Shooting with a truncated series for a quartic-plus-sextic potential on the line

(a) A particle on the line has H = −d²/dx² + V with V = 9x⁶ + x⁴/4 (ħ²/2m = 1). E₀ is its lowest energy. Enclose E₀ with a few terms of a Taylor series.
(b) As in (a), with V = 9x⁶ + x⁴/2.
(c) As in (a), with V = 9x⁶ + 4x⁴.

Bounds are rounded outwards (lower ones down, upper ones up). Gaps and percentages come from the rounded numbers as printed.

(a) The ground state has no node, so work among even states. By symmetry all formulas are written for x > 0.

Solve (H − E)Pφ = 0 by a series P = Σcₙxⁿ with c₀ = 1, and cut it off, leaving (H − E)Pφ = Rφ. If P > 0 and R ≥ 0, Barta's inequality gives E₀ ≥ E. If R ≤ 0 up to a first zero of P, then Pφ cut off there is a trial state, and E₀ ≤ E.

With E = 3/2 and φ = e^(−2x²), n(n − 1)cₙ = (8n − 27/2)cₙ₋₂ − 16cₙ₋₄ + (1/4)cₙ₋₆ + 9cₙ₋₈. So c₂ = (5/2)/2 = 5/4 and c₄ = (185/8 − 16)/12 = 19/32. Stopping there,
  P = 19x⁴/32 + 5x²/4 + 1 > 0
  R = 171x¹⁰/32 + 1459x⁸/128 − 3x⁶/16 + 47x⁴/64 = (9/752)x⁴(x² − 47/6)² + 171x¹⁰/32 + 68501x⁸/6016 ≥ 0
so E₀ ≥ 3/2 = 1.5.

With E = 9/4 and φ = e^(−3x²/2), n(n − 1)cₙ = (6n − 45/4)cₙ₋₂ − 9cₙ₋₄ + (1/4)cₙ₋₆ + 9cₙ₋₈. So c₂ = (3/4)/2 = 3/8, c₄ = (153/32 − 9)/12 = −45/128 and c₆ = (−4455/512 − 27/8 + 1/4)/30 = −1211/3072. Stopping there,
  P(3/2) = 1 + 27/32 − 3645/2048 − 294273/65536 < 0
  −R = 3633x¹²/1024 + 40091x¹⁰/12288 − 6999x⁸/1024 + 9131x⁶/4096 = x⁶(x² − 1/2)²(3633x²/1024 + 34535/12288) + 4x⁶(x² − 943/1536)² + 11195x⁶/589824 ≥ 0 up to x = 3/2
so E₀ ≤ 9/4 = 2.25.

So 1.50 ≤ E₀ ≤ 2.25, a gap of 37% of the zero-point energy. Numerically (uncertified) E₀ ≈ 2.003. On the same scale the lower bound misses it by 25%, and the upper by 12%.

(b) With E = 3/2 and φ = e^(−2x²), n(n − 1)cₙ = (8n − 27/2)cₙ₋₂ − 16cₙ₋₄ + (1/2)cₙ₋₆ + 9cₙ₋₈. So c₂ = (5/2)/2 = 5/4 and c₄ = (185/8 − 16)/12 = 19/32. Stopping there,
  P = 19x⁴/32 + 5x²/4 + 1 > 0
  R = 171x¹⁰/32 + 739x⁸/64 + x⁶/8 + 63x⁴/64 ≥ 0
so E₀ ≥ 3/2 = 1.5.

With E = 9/4 and φ = e^(−2x²), n(n − 1)cₙ = (8n − 57/4)cₙ₋₂ − 16cₙ₋₄ + (1/2)cₙ₋₆ + 9cₙ₋₈. So c₂ = (7/4)/2 = 7/8, c₄ = (497/32 − 16)/12 = −5/128 and c₆ = (−675/512 − 14 + 1/2)/30 = −2529/5120. Stopping there,
  P(2) = 1 + 7/2 − 5/8 − 2529/80 < 0
  −R = 22761x¹²/5120 + 6129x¹⁰/10240 − 20171x⁸/1280 + 297191x⁶/20480 = x⁶(x² − 1)²(22761x²/5120 + 97173/10240) + x⁶(20569/4096 − 49x²/40) ≥ 0 up to x = 2
so E₀ ≤ 9/4 = 2.25.

So 1.50 ≤ E₀ ≤ 2.25, a gap of 37% of the zero-point energy. Numerically (uncertified) E₀ ≈ 2.023. On the same scale the lower bound misses it by 26%, and the upper by 11%.

(c) With E = 5/3 and φ = e^(−2x²), n(n − 1)cₙ = (8n − 41/3)cₙ₋₂ − 16cₙ₋₄ + 4cₙ₋₆ + 9cₙ₋₈. So c₂ = (7/3)/2 = 7/6 and c₄ = (385/18 − 16)/12 = 97/216. Stopping there,
  P = 97x⁴/216 + 7x²/6 + 1 > 0
  R = 97x¹⁰/24 + 332x⁸/27 + 175x⁶/27 + 487x⁴/648 ≥ 0
so E₀ ≥ 5/3 > 1.66.

With E = 5/2 and φ = e^(−5x²/4), n(n − 1)cₙ = (5n − 10)cₙ₋₂ − (25/4)cₙ₋₄ + 4cₙ₋₆ + 9cₙ₋₈. So c₂ = 0/2 = 0 and c₄ = (−25/4)/12 = −25/48. Stopping there,
  P(3/2) = 1 − 675/256 < 0
  −R = 75x¹⁰/16 + 25x⁸/12 − 2353x⁶/192 + 77x⁴/12 = (75/16)x⁶(x² − 2/3)² + (25/3)x⁴(x² − 7/8)² + 47x⁶/192 + 7x⁴/192 ≥ 0 up to x = 3/2
so E₀ ≤ 5/2 = 2.5.

So 1.66 ≤ E₀ ≤ 2.50, a gap of 37% of the zero-point energy. Numerically (uncertified) E₀ ≈ 2.276. On the same scale the lower bound misses it by 27%, and the upper by 9.8%.